Casimir bounds for a Heisenberg magnet on the infinite Lieb lattice

Site i has spin sᵢ and spin vector Sᵢ (ħ = 1), for which its name also stands. Letters name the sites of a cell, subscripts give the cell's coordinates, and H is the sum of h over all translations. Enclose the ground-state energy per cell, e₀, for
  (a) h = 3a₀₀·b₀₀ + 3a₀₀·c₀₀ + a₁₀·b₀₀ + a₀₁·c₀₀, with spin 1 on site a; 1/2 on sites b and c
  (b) h = a₀₀·b₀₀ + a₀₀·c₀₀ + 2a₁₀·b₀₀ + 2a₀₁·c₀₀, with all spins 2
  (c) h = −a₀₀·b₀₀ − a₀₀·c₀₀ + 2a₁₀·b₀₀ + 2a₀₁·c₀₀, with spin 1/2 on site a; 5/2 on sites b and c

(a) Giving each term its own lowest eigenvalue, e₀ ≥ −8. Larger blocks can do better, and the addition of angular momenta solves some of them. Translates of a term count as the same term.

If the spins of two groups of sites add up to p ≥ q, the scalar product of their spin vectors is at least −q(p + 1). Allowing stars (a site with some of its neighbours), write h as the sum of the left sides in
  2a₀₀·(b₀₀ + c₀₀) ≥ −2·1·2 = −4
  a₁₁·(c₁₀ + b₀₁ + b₁₁ + c₁₁) ≥ −1·3 = −3
The shared terms add up: 2 + 1 = 3 for a₀₀·b₀₀, a₀₀·c₀₀. So e₀ ≥ −7.

For an upper bound, take the state, repeated in every cell, with
  b₀₀ + c₀₀ (spin 1) and a₀₀ coupled to spin 0, with scalar product −2
In a group of sites at its largest spin p, Sᵢ acts as sᵢ/p times the group's spin, and an inner bond gives sᵢsⱼ. A bond between separate factors of the state gives ⟨Sᵢᶻ⟩⟨Sⱼᶻ⟩. This gives ⟨h⟩ = 3·(−1) + 3·(−1) = −6.

Hence −7 ≤ e₀ ≤ −6, a gap of 17% of the trial energy's depth below the spectrum's mean (at 0).

(b) Term by term, e₀ ≥ −36.

Allowing stars, write h as the sum of the left sides in
  a₁₁·(c₁₀ + b₀₁) ≥ −2·5 = −10
  a₁₁·(c₁₀ + b₀₁ + b₁₁ + c₁₁) ≥ −2·9 = −18
Here 1 + 1 = 2 for a₀₁·c₀₀, a₁₀·b₀₀. So e₀ ≥ −28.

For an upper bound, take the state, repeated under the translations (x, y) with x even, with
  c₂₁ + b₁₂ + b₂₂ (spin 6) and a₂₂ coupled to spin 4 up, with scalar product −14 and ⟨c₂₁ᶻ⟩ = ⟨b₁₂ᶻ⟩ = ⟨b₂₂ᶻ⟩ = 28/15, ⟨a₂₂ᶻ⟩ = −8/5
  a₁₀ᶻ = −2, c₁₀ᶻ = 2
The moments follow from a rule: if spins p and q are coupled to total spin S with Sᶻ = S, the first has the mean z component [S(S+1) + p(p+1) − q(q+1)]/(2S + 2). Two cells give e₀ ≤ [−14/3 + (−8/5)·(28/15) + 2·(28/15)·(−2) + 2·(−14/3) + (−2)·(28/15) + (−2)·2 + 2·(−14/3) + 2·2·(−2)]/2 = −24.76.

Hence −28 ≤ e₀ ≤ −24.76, a gap of 13% of the trial energy's depth below the spectrum's mean (at 0).

(c) Term by term, e₀ ≥ −19/2.

Allowing stars, write h as the sum of the left sides in
  −a₀₀·b₀₀ ≥ −5/4
  −a₀₀·c₀₀ ≥ −5/4
  2a₁₁·(c₁₀ + b₀₁) ≥ −2·(1/2)·6 = −6
So e₀ ≥ −17/2 = −8.5.

For an upper bound, take the state, repeated under the translations (x, y) with x + y even, with
  c₂₁ + b₁₂ (spin 5) and a₂₂ coupled to spin 9/2 down, with scalar product −3 and ⟨c₂₁ᶻ⟩ = ⟨b₁₂ᶻ⟩ = −27/11, ⟨a₂₂ᶻ⟩ = 9/22
  a₁₀ᶻ = −1/2, b₀₀ᶻ = c₀₀ᶻ = 5/2
Two cells give e₀ ≤ [−(9/22)·(5/2) − (9/22)·(5/2) + 2·(5/2)·(−1/2) + 2·(5/2)·(−1/2) − (−1/2)·(−27/11) − (−1/2)·(−27/11) + 2·(−3/2) + 2·(−3/2)]/2 = −31/4 = −7.75.

Hence −8.5 ≤ e₀ ≤ −7.75, a gap of 9.7% of the trial energy's depth below the spectrum's mean (at 0).